Temple and Schur bounds for Cr₄Fe₂ as a strip of 4 edge-sharing triangles

Sites 1, 6 are Fe³⁺ (s = 5/2); sites 2, 3, 4, 5 are Cr³⁺ (s = 3/2). H = Σ J Sᵢ·Sⱼ over 9 bonds (model values, cm⁻¹):
J = 34 on 1–3
J = 30 on 1–2, 4–6, 5–6
J = 5 on 2–3
J = 4 on 2–4, 3–4, 3–5, 4–5
Bound E(S), the lowest energy of total spin S, and find the ground state's spin.

Bounds are rounded outwards (lower ones down, upper ones up), and the squared elements w and the terms of Schur's sum are rounded up. Errors and differences come from the printed numbers.

With S(…) summing spins, H is H₀ = 5 S₂·S₃ + 30 S₁·S(2,3) + 4 S₄·S₅ + 30 S(4,5)·S₆ plus V = 4 S₁·S₃ + 4 S₂·S₄ + 4 S₃·S₄ + 4 S₃·S₅. If S(2,3), S(1,2,3), S(4,5) and S(4,5,6) have spins a, b, c and d, H₀ has Kambe's levels ε = −12.5 a(a+1) + 15 b(b+1) − 13 c(c+1) + 15 d(d+1) − 296.25. Piece by piece,
  4 S₃·S(1,4,5) ≥ −4×(3/2)×(11/2 + 1) = −39
  4 S₂·S₄ ≥ −4×(3/2)×(3/2 + 1) = −15
So V ≥ −39 − 15 = −54.

By Weyl, a sector's nth level is at least its nth ε − 54; ρ is this bound for n = 2. Its first Kambe state has ⟨H⟩ = η ≥ E, where each bond of V adds J × projection factors × the dot product of the groups it joins. V's squared elements w to other states follow from 6j symbols, and only nonzero ones are listed. Temple gives E ≥ η − Σw/(ρ − η) if η < ρ. The Schur complement gives E ≥ L if L < ρ and Σ w/(ε − 54 − L) ≤ η − L.

S = 0, 43 multiplets: (a, b, c, d) = (3, 1/2, 3, 1/2) at ε = −579.75, (2, 1/2, 3, 1/2) at −504.75, (3, 1/2, 2, 1/2) at −501.75, (3, 3/2, 3, 3/2) at −489.75, …
  η = −579.75 + 4×(1/2)×(−10) + 4×(4/3)×(4/3)×(−3/4) + 4×(4/3)×(4/3)×(−3/4) + 4×(4/3)×(4/3)×(−3/4) = −615.75, and ρ = −558.75.
  To (2, 1/2, 3, 1/2) at −504.75: w = (3×4 + 4×4 − 4×4 − 4×4)²×7/144 < 0.77778
  To (3, 1/2, 2, 1/2) at −501.75: w = (4 + 4 − 4)²×7/9 < 12.445
  To (3, 3/2, 3, 3/2) at −489.75: w = (4 + 4 + 4)²×25/18 = 200
  To (2, 1/2, 2, 1/2) at −426.75: w = (4 − 4 + 4)²×49/144 < 5.4445
  To (2, 3/2, 3, 3/2) at −414.75: w = (4 − 4 − 4)²×5/36 < 2.2223
  To (3, 3/2, 2, 3/2) at −411.75: w = (4 + 4 − 4)²×5/36 < 2.2223
  To (2, 3/2, 2, 3/2) at −336.75: w = (4 − 4 + 4)²×1/72 < 0.22223
  Temple: E ≥ −615.75 − 223.33411/57 ≥ −619.67.
  Schur: L = −618.7 works, as 0.77778/59.95 + 12.445/62.95 + 200/74.95 + 5.4445/137.95 + 2.2223/149.95 + 2.2223/152.95 + 0.22223/227.95 ≤ 0.013 + 0.1977 + 2.6685 + 0.0395 + 0.0149 + 0.0146 + 0.001 = 2.9492 ≤ 2.95.

S = 1, 119 multiplets: (a, b, c, d) = (3, 1/2, 3, 1/2) at ε = −579.75, (3, 1/2, 3, 3/2) at −534.75, (3, 3/2, 3, 1/2) at −534.75, (2, 1/2, 3, 1/2) at −504.75, …
  η = −579.75 + 4×(1/2)×(−10) + 4×(4/3)×(4/3)×(1/4) + 4×(4/3)×(4/3)×(1/4) + 4×(4/3)×(4/3)×(1/4) = −7133/12, between −594.4167 and −594.4166, and ρ = −588.75.
  To (3, 1/2, 3, 3/2) at −534.75: w = (4 + 4 + 4)²×80/81 < 142.23
  To (3, 3/2, 3, 1/2) at −534.75: w = (4 + 4 + 4)²×80/81 < 142.23
  To (2, 1/2, 3, 1/2) at −504.75: w = (9×4 − 4×4 + 4×4 + 4×4)²×7/1296 < 14.605
  To (3, 1/2, 2, 1/2) at −501.75: w = (4 + 4 − 4)²×7/81 < 1.3828
  To (3, 3/2, 3, 3/2) at −489.75: w = (4 + 4 + 4)²×125/162 < 111.12
  To (2, 1/2, 3, 3/2) at −459.75: w = (4 − 4 − 4)²×35/81 < 6.9136
  To (2, 3/2, 3, 1/2) at −459.75: w = (4 − 4 − 4)²×8/81 < 1.5803
  To (3, 1/2, 2, 3/2) at −456.75: w = (4 + 4 − 4)²×8/81 < 1.5803
  To (3, 3/2, 2, 1/2) at −456.75: w = (4 + 4 − 4)²×35/81 < 6.9136
  To (2, 1/2, 2, 1/2) at −426.75: w = (4 − 4 + 4)²×49/1296 < 0.60494
  To (2, 3/2, 3, 3/2) at −414.75: w = (4 − 4 − 4)²×25/324 < 1.2346
  To (3, 3/2, 2, 3/2) at −411.75: w = (4 + 4 − 4)²×25/324 < 1.2346
  To (2, 1/2, 2, 3/2) at −381.75: w = (4 − 4 + 4)²×7/162 < 0.69136
  To (2, 3/2, 2, 1/2) at −381.75: w = (4 − 4 + 4)²×7/162 < 0.69136
  To (2, 3/2, 2, 3/2) at −336.75: w = (4 − 4 + 4)²×5/648 < 0.12346
  Temple: E ≥ −594.4167 − 433.13592/5.6666 ≥ −670.86, worse than Weyl's −633.75.
  Schur: L = −610 works, as 142.23/21.25 + 142.23/21.25 + 14.605/51.25 + 1.3828/54.25 + 111.12/66.25 + 6.9136/96.25 + 1.5803/96.25 + 1.5803/99.25 + 6.9136/99.25 + 0.60494/129.25 + 1.2346/141.25 + 1.2346/144.25 + 0.69136/174.25 + 0.69136/174.25 + 0.12346/219.25 ≤ 6.6932 + 6.6932 + 0.285 + 0.0255 + 1.6773 + 0.0719 + 0.0165 + 0.016 + 0.0697 + 0.0047 + 0.0088 + 0.0086 + 0.004 + 0.004 + 0.0006 = 15.579 ≤ 15.5833.

Diagonalization certifies −617.91348 ≤ E(0) ≤ −617.91347. Errors from that upper end, relative to η − E ≈ −615.75 + 617.91347 = 2.16347, with Schur and Ritz keeping the lowest Kambe states exactly:
  Weyl: ≥ −633.75 (732%)
  Temple: ≥ −619.67 (81%)
  1 state: ≥ −618.7 (36%), ≤ −615.75 (100%)
  2 states: ≥ −618.69 (36%), ≤ −615.75 (100%)
  3 states: ≥ −618.60 (32%), ≤ −615.87 (94%)
  5 states: ≥ −617.925 (0.53%), ≤ −617.864 (2.3%)
  9 states: ≥ −617.9157 (0.10%), ≤ −617.897 (0.76%)
  16 states: ≥ −617.91348 (<0.01%), ≤ −617.91344 (<0.01%)
Second-order perturbation theory, −615.75 − 0.77778/75 − 12.445/78 − 200/90 − 5.4445/153 − 2.2223/165 − 2.2223/168 − 0.22223/243 ≈ −618.21, is too low by 14% of η − E.

For other spins Weyl gives E(2) ≥ −588.75 from (3, 1/2, 3, 3/2), E(3) ≥ −543.75 from (3, 3/2, 3, 3/2), E(4) ≥ −468.75 from (3, 3/2, 3, 5/2), and no less for the rest. So S = 0 is lowest, by between −610 + 617.91347 = 7.91347 and −594.4166 + 617.91348 = 23.49688 cm⁻¹.